Onsager's bound for 21 line charges in a round harmonic trap

21 classical line charges (or point vortices) move in a plane: 12 of kind A (charge q = 2, stiffness s = 1), 3 of kind B (charge q = 1, stiffness s = 6) and 6 of kind C (charge q = 1, stiffness s = 8). A pair at distance r has the energy −qq′ ln r, and the trap gives each particle qsρ²/2, where ρ is its distance from the centre. Enclose the lowest energy E₀.

Bounds are rounded outwards (lower ones down, upper ones up). Percentage gaps come from the printed bounds, and shares of the gap are rounded so that they add up.

Onsager's idea is to smear each charge over a disc of radius a. By Newton's theorem that can only lower the repulsions, and it adds the self-energy q²(1/8 − ½ ln a). The result is a charged fluid, whose energy is convex in its density, so it can't lie below the fluid's equilibrium.

The fluid. A layer that encloses the charge y balances at ρ² = y/s, and adds (y/2)(1 − ln(y/s)) per unit charge, whose integral is y²(3/8 − ¼ ln(y/s)). Stiffer kinds lie inside, with empty gaps between them.
kind | y | ρ | energy
C | 0 to 6 | 0 to 0.866 | 16.09
B | 6 to 9 | 1 to 1.225 | 8.66
A | 9 to 33 | 3 to 5.745 | −529.43
The total is −504.68.

Smearing also raises a particle's trap energy by (1/4)qsa². The two costs are least at a² = q/s, when the disc has the fluid's density, and then total q²(3/8 − ½ ln a). The table uses the unrounded a.
kind | a | cost each | cost in all
A | 1.4142 | 0.80685 | 9.68
B | 0.4082 | 0.82294 | 2.47
C | 0.3536 | 0.89486 | 5.37
Subtracting 17.52 gives E₀ ≥ −522.20.

The best of 300 numerical descents gives −522.20 ≤ E₀ ≤ −521.00. Its particles lie at these ρ:
kind | fluid | crystal | 2a | median distance to the nearest particle of any kind
A | 3.00–5.74 | 12 at 4.46–4.48 | 2.83 | 2.32
B | 1.00–1.22 | 3 at 1.01 | 0.82 | 0.69
C | 0.00–0.87 | 1 at 0.07, 5 at 0.57–0.77 | 0.71 | 0.62

Overlapping discs account for 12.0% of the gap (uncertified, from unrounded values): 12 AA pairs within 2.83, the closest at 2.29 (11.7%); 6 BC pairs within 0.76, the closest at 0.69 (under 0.1%) and 7 CC pairs within 0.71, the closest at 0.62 (0.3%). The rest is the smeared crystal's energy above the fluid's. Relative to Σq² = 57, the gap is 2.1%. Other shapes, each at its best size, do no better:
smearing | lower bound | gap
hollow rings | −524.95 | 6.9%
Gaussian clouds | −523.30 | 4.0%
discs of one radius, 0.796 | −532.6 | 20%